Barta bounds for the 5fφ level of Be³⁺ beside an antiproton at R = 2

An electron in ℝ³ has H = −½Δ − 4/r_A + 1/r_B in atomic units, with A and B fixed 2 apart. With ξ = (r_A+r_B)/2 and η = (r_B−r_A)/2, 5fφ is ρ³e^(3iφ)f(ξ)g(η), in cylindrical ρ and φ, where f has one node and g has no node. We enclose its energy E without any integral.

Bounds are rounded outwards (lower ones down, upper ones up). Gaps come from the printed bounds.

For E = −(1/2)p², 2r_Ar_B(H−E) acts on fg as the sum of
X = −(ξ²−1)∂² − 8ξ∂ + p²(ξ²−1) − 6ξ and Y = −(1−η²)∂² + 8η∂ + p²(1−η²) − 10η.
X's second eigenvalue α and Y's lowest β grow with p and cancel at 5fφ, so α + β ≥ 0 at some p proves E ≥ −(1/2)p². Barta's inequality, applied between the nodes, keeps them within the ranges of Xf/f and Yg/g for trial functions with the right numbers of nodes. These ratios have poles unless Xf and Yg vanish at the nodes.

From below, take p = 0.614, t = (ξ−1)/(ξ+1) in [0,1), and f = (ξ+1)^(0.886) e^(−0.614ξ)h(t). Then Xf/f has the term (1.228×4.886 − 6)ξ ≥ 0.000008, and the rest is −4.6320 − 3.4430t − [t(1−t)²h″ + (4 − 2.684t − 3.772t²)h′]/h. Put h = (t−0.7332)exp(∫v dt) with v = ℓ + (t−0.7332)(0.011), where ℓ ≈ −0.0415 has the least degree that makes Xf vanish at 0.7332. That makes the rest
1.0218 + 0.0114t − 0.0024t² + 0.0037t³ + 0.0013t⁴ − 0.0001t⁵,
which runs from 1.0218 at t = 0 to 1.0357 at 1. Adding the ξ term's 0.000008, α ≥ 1.021.
Put g = exp(∫v dη) with v = 1.214 − 0.09η. Then Yg/g = 0.3770 − 10η − 0.3770η² − (1−η²)(1.3838 − 0.2185η + 0.0081η²) + 8η(1.214 − 0.09η)
= −1.0068 − 0.0695η + 0.2787η² − 0.2185η³ + 0.0081η⁴,
whose turning and end values are −0.4320 at η = −1, −1.0117 at 0.15, −0.9917 at 0.73 and −1.0080 at 1. So β ≥ −1.012, α + β ≥ 0.009, and E ≥ −(1/2)(0.614)² ≥ −0.18850. Here and below, coefficients are shown rounded, but each step and value uses the exact ones.

From above, take p = 0.61, and f = (ξ+1)^(0.91) e^(−0.61ξ)h(t). Then Xf/f has the term (1.22×4.91 − 6)ξ ≤ −0.0098, and the rest is −4.7502 − 3.5581t − [t(1−t)²h″ + (4 − 2.62t − 3.82t²)h′]/h. Put h = (t−0.736)exp(∫v dt) with v = ℓ + (t−0.736)(0.01), where ℓ ≈ −0.0234 has the least degree that makes Xf vanish at 0.736. That makes the rest
0.8076 + 0.0512t + 0.0180t² + 0.0059t³ + 0.0008t⁴ − 0.0001t⁵,
which runs from 0.8076 at t = 0 to 0.8835 at 1. Adding the ξ term's −0.0098, α ≤ 0.874.
Put g = exp(∫v dη) with v = 1.23 − 0.14η. Then Yg/g = 0.3721 − 10η − 0.3721η² − (1−η²)(1.3729 − 0.3444η + 0.0196η²) + 8η(1.23 − 0.14η)
= −1.0008 + 0.1844η − 0.1388η² − 0.3444η³ + 0.0196η⁴,
whose turning and end values are −0.9600 at η = −1, −1.0852 at −0.56, −0.9671 at 0.31 and −1.2800 at 1. So β ≤ −0.960, α + β ≤ −0.086, and E ≤ −(1/2)(0.61)² ≤ −0.1860.

At p = 0.614, α's floor 1.021 becomes −1.11 with the node 0.7332 at 0.7232, −2.41 with the node 0.7332 at 0.7432 and 0.989 without the coefficient 0.011. At p = 0.614, β's floor −1.012 becomes −10.72 without the coefficient 1.214 and −1.12 without the coefficient −0.09. Without (ξ+1)^(0.886), Xf/f would fall like −1.088ξ and give no bound.

Tuning p, the nodes and the polynomials in the two exponents, of the listed degrees in t and η, gives these bounds on E. It starts from a fit to the finite-difference results below. The slack is how far the floors lie under α and β at the true p.
degrees | lower | upper | gap/(−E) | slack under α, β | time
1, 0 | −0.342 | −0.114 | 121% | 0.02, 9 | 80 ms
1, 1 | −0.190 | −0.178 | 6.4% | 0.02, 0.1 | 50 ms
2, 2 | −0.18832 | −0.18781 | 0.27% | 8×10⁻⁵, 0.01 | 50 ms
2, 3 | −0.188174 | −0.188109 | 0.035% | 8×10⁻⁵, 0.0009 | 50 ms
3, 4 | −0.1881651 | −0.1881601 | 0.0027% | <10⁻⁶, 0.0002 | 70 ms
4, 6 | −0.188163370 | −0.188163300 | 3.7×10⁻⁵% | <10⁻⁶, 2×10⁻⁶ | 90 ms

Finite differences, uncertified, give E ≈ −0.188163 and α = −β ≈ 0.9972, with f vanishing at t ≈ 0.734. At degree 2, the best Yg/g touches its floor at 0.15 (weight 0.87) and 1.00 (weight 0.13), the weights being the Lagrange multipliers of the search for the highest floor. As a distribution these have ⟨η⟩ = 0.26 and ⟨η²⟩ = 0.15, against the true 0.25 and 0.16.